A two-electron InN quantum dot in a magnetic field

Two electrons move in a continuous plane with ħω₀ = 3 meV of parabolic confinement and a perpendicular field of 2 T. InN is modelled by one band with m* = 0.07, dielectric constant 15 and |g*| = 1.7, taking 1 hartree = 27211.4 meV and μ_B = 0.057884 meV/T as exact. Is the ground state a singlet or a triplet?

Bounds on ε, on energies and on the fields at which levels change order are rounded outwards (lower ones down, upper ones up). Percentages come from the printed bounds.

In meV, ½ħω_c = 0.057884 × 2/0.07 = 1.65383, ħω = √(3² + 1.65383²) = 3.42566, and the effective hartree is 27211.4 × 0.07/15² = 8.46577. So the relative motion is p² + r²/4 + λ/r with λ = √(8.46577/3.42566) = 1.57203. If λ/r raises its lowest level of angular momentum m by ε, the energy is 3.42566(2 + m + ε) − 1.65383m, less 1.7 × 0.057884 × 2 = 0.19681 for the triplets of odd m. Only m ≥ 0 can win.

In the free state, Bazley gives ε ≥ min(λ/⟨r⟩, 2), and first order ε ≤ λ⟨r⟩/(2m + 1). The tangent 1/r ≥ 3/2a − r²/2a³ leaves an oscillator.
m | ⟨r⟩ | Bazley | a | tangent | first order
0 | √(π/2) | 1.254 | 1.8 | 1.3100 + 1(√0.4609 − 1), so 0.988 | 1.971
1 | (3/2)√(π/2) | 0.836 | 2.2 | 1.0718 + 2(√0.7047 − 1), so 0.750 | 0.986
2 | (15/8)√(π/2) | 0.668 | 2.6 | 0.9069 + 3(√0.8211 − 1), so 0.625 | 0.739

Now let f be that state times n powers of r. Rayleigh–Ritz gives upper bounds, and the inner projection λ/r ≥ λ|g⟩⟨g|r|g⟩⁻¹⟨g|, on the functions g = (free Hamiltonian − energy)f, gives lower ones.
m | at λ = 0 | simple bounds | n = 8
0 | 6.851 | [11.147, 13.604] | [11.75886, 11.75887]
1 | 8.426 | [11.290, 11.805] | [11.55704, 11.55705]
2 | 10.395 | [12.683, 12.927] | [12.83747, 12.83748]
The tangent at a = 2.9 puts m = 3 above 13.841 even with the Zeeman term, and rises by about 1.5 for each further m. So the ground state is the m = 1 triplet, with the m = 0 singlet 0.20181 to 0.20183 meV higher. Of the listed m, the simple bounds would leave m = 0 and 1 open.

The first five m have these energies at other fields, where a higher m may lie lower.
B (T) | ħω | λ | m = 0 | m = 1 | m = 2 | m = 3 | m = 4
0 | √(9 + 0²) = 3.000 | 1.680 | [10.522, 10.523] | [11.916, 11.917] | [14.280, 14.281] | [16.928, 16.929] | [19.700, 19.701]
0.5 | √(9 + 0.4135²) = 3.028 | 1.672 | [10.605, 10.606] | [11.553, 11.554] | [13.578, 13.579] | [15.790, 15.791] | [18.224, 18.225]
1 | √(9 + 0.8269²) = 3.112 | 1.649 | [10.849, 10.850] | [11.384, 11.385] | [13.117, 13.118] | [14.945, 14.946] | [17.095, 17.096]
3 | √(9 + 2.481²) = 3.893 | 1.475 | [13.092, 13.093] | [12.254, 12.255] | [13.219, 13.220] | [13.929, 13.930] | [15.374, 15.375]
4 | √(9 + 3.3077²) = 4.4655 | 1.377 | [14.701, 14.702] | [13.300, 13.301] | [14.047, 14.048] | [14.373, 14.374] | [15.642, 15.643]
6 | √(9 + 4.961²) = 5.798 | 1.208 | [18.352, 18.353] | [15.981, 15.982] | [16.471, 16.472] | [16.213, 16.214] | [17.315, 17.316]

These selected pairs of levels provably change order:
m | n | between (T) | width/upper end | time
0 and 1 | 2 | 1.690 and 1.743 | 3.0% | 0.27 s
0 and 1 | 3 | 1.71036 and 1.71112 | 0.044% | 0.25 s
0 and 1 | 4 | 1.71050 and 1.71054 | 0.0023% | 0.25 s
0 and 1 | 6 | 1.71050 and 1.71051 | 0.00058% | 0.23 s
1 and 3 | 8 | 6.73552 and 6.73553 | 0.00015% | 0.25 s